The first gap of a non-separable three-dimensional optical lattice, without searching the zone

An atom in the infinite continuum has H = −(∂x² + 1.5∂y² + 2∂z²) + V, of period 2π in each coordinate, with

V = −2.5 C₁ − 2 C₂ − 2 C₃ + 2 C₄ + 2 C₅
C₁ = cos x
C₂ = cos y
C₃ = cos z
C₄ = cos 2x
C₅ = cos x cos 2y cos z

All quantities are dimensionless, and Eₙ(k) is the nth Bloch level. Bound Δ = min E₂(k) − max E₁(k).

Bounds are rounded outwards (lower ones down, upper ones up). Percentages and bounds on Δ come from the printed numbers.

First compare with separable potentials. For factors in [−1, 1], a product falls short of 1 by at most the sum of their shortfalls, and is at most the mean of their squares. Both bounds are exact at the origin:

−2 + cos x + cos 2y + cos z ≤ C₅ ≤ 1/2 + (1/6) cos 2x + (1/6) cos 4y + (1/6) cos 2z
V ≥ V₋ = −4 − 0.5 cos x + 2 cos 2x − 2 cos y + 2 cos 2y
V ≤ V₊ = 1 − 2.5 cos x + (7/3) cos 2x − 2 cos y + (1/3) cos 4y − 2 cos z + (1/3) cos 2z

Their bands are sums of one-dimensional bands, whose edges are periodic or antiperiodic levels. Leaving out the constants:

axis | V₋: band 1 starts above | V₋: band 2 starts above | V₊: band 1 ends below
x | −0.487 | −0.263 | −1.190
y | −0.781 | 0.110 | −0.866
z | 0.000 | 0.500 | −0.635

So E₁ ≤ 1 − 1.19 − 0.866 − 0.635 = −1.691 and, exciting along x, E₂ ≥ −4 − 0.263 − 0.781 = −5.044. These bounds overlap, so they don't decide whether there is a gap.

Next put walls at x, y, z = ±π. Every Bloch state is allowed by free (Neumann) walls, and every state within hard (Dirichlet) walls obeys any Bloch condition. So at all k, E₂ is at least the second free level N₂, and E₁ at most the first hard level D₁. The box's states separate by parity. Term by term V ≥ −(2.5×1 + 2×1 + 2×1 + 2×1 + 2×1) = −10.5, and subdividing the cell proves V ≥ v = −6.02.

The factor cosⁿ(x/2) vanishes on the walls, and has ⟨−∂x²⟩ = n²/(8n − 4) and ⟨cos hx⟩ = n!²/[(n − h)!(n + h)!]. The product with n = 1, 2 and 2 has kinetic energy 1/4 + 1/2 + 2/3, and ⟨C₁⟩ = 1/2, ⟨C₂⟩ = 2/3, ⟨C₃⟩ = 2/3, ⟨C₄⟩ = 0 and ⟨C₅⟩ = 1/18. So D₁ ≤ −2.388.

N₂ is the least of the second all-even free level and the other parities' lowest ones.

In large bases of sines and cosines, Ritz's method and a Schur complement, with V ≥ −6.02 on the omitted functions, give:

walls | first function | its energy | lowest level | second level
free | 1 | 0 | [−2.724, −2.723] | [−0.093, −0.092]
free | sin(z/2) | 1.5 | [−0.932, −0.931] | –
free | sin(y/2) | 1.375 | [−1.231, −1.230] | –
free | sin(x/2) | 1.5 | [−2.05877, −2.05876] | –
free | sin(y/2) sin(z/2) | 2.875 | [0.998, 0.999] | –
free | sin(x/2) sin(z/2) | 3 | [−0.174, −0.173] | –
free | sin(x/2) sin(y/2) | 2.875 | [−0.367, −0.366] | –
free | sin(x/2) sin(y/2) sin(z/2) | 4.375 | [1.698, 1.699] | –
hard | cos(x/2) cos(y/2) cos(z/2) | −2.125 | [−2.60077, −2.60076] | –

So N₂ ≥ −2.05877, from the sin(x/2) level, D₁ ≤ −2.60076, and Δ ≥ 0.54199. Conversely, E₂ ≤ −2.05876 at k = (1/2, 0, 0) and E₁ ≥ −2.60077 at (1/2, 1/2, 1/2), so Δ ≤ 0.54201. Reflected in the walls, a box's states are Bloch states, and here the walls lose nothing within the precision. Smaller bases, with at least one function for each level, fall short of that upper bound on Δ as follows.

kinetic energy up to | free functions | N₂ ≥ | D₁ ≤ | Δ ≥ | relative shortfall | time
1 | 9 | −5.34 | −2.12 | −3.22 | 694% | 0.4 s
2.5 | 21 | −4.47 | −2.12 | −2.35 | 534% | 0.2 s
5 | 48 | −2.70 | −2.27 | −0.43 | 179% | 81 ms
10 | 115 | −2.087 | −2.558 | 0.471 | 13% | 0.1 s
20 | 287 | −2.0595 | −2.5990 | 0.5395 | 0.46% | 0.3 s
40 | 754 | −2.05877 | −2.60075 | 0.54198 | 0.0055% | 0.8 s

Moving one pair of walls to 0 and 2π gives N₂ ≥ −2.71 and D₁ ≤ −1.964 for x; N₂ ≥ −2.691 and D₁ ≤ −1.181 for y; N₂ ≥ −2.65 and D₁ ≤ −0.9 for z. Each of these fails to separate the bands.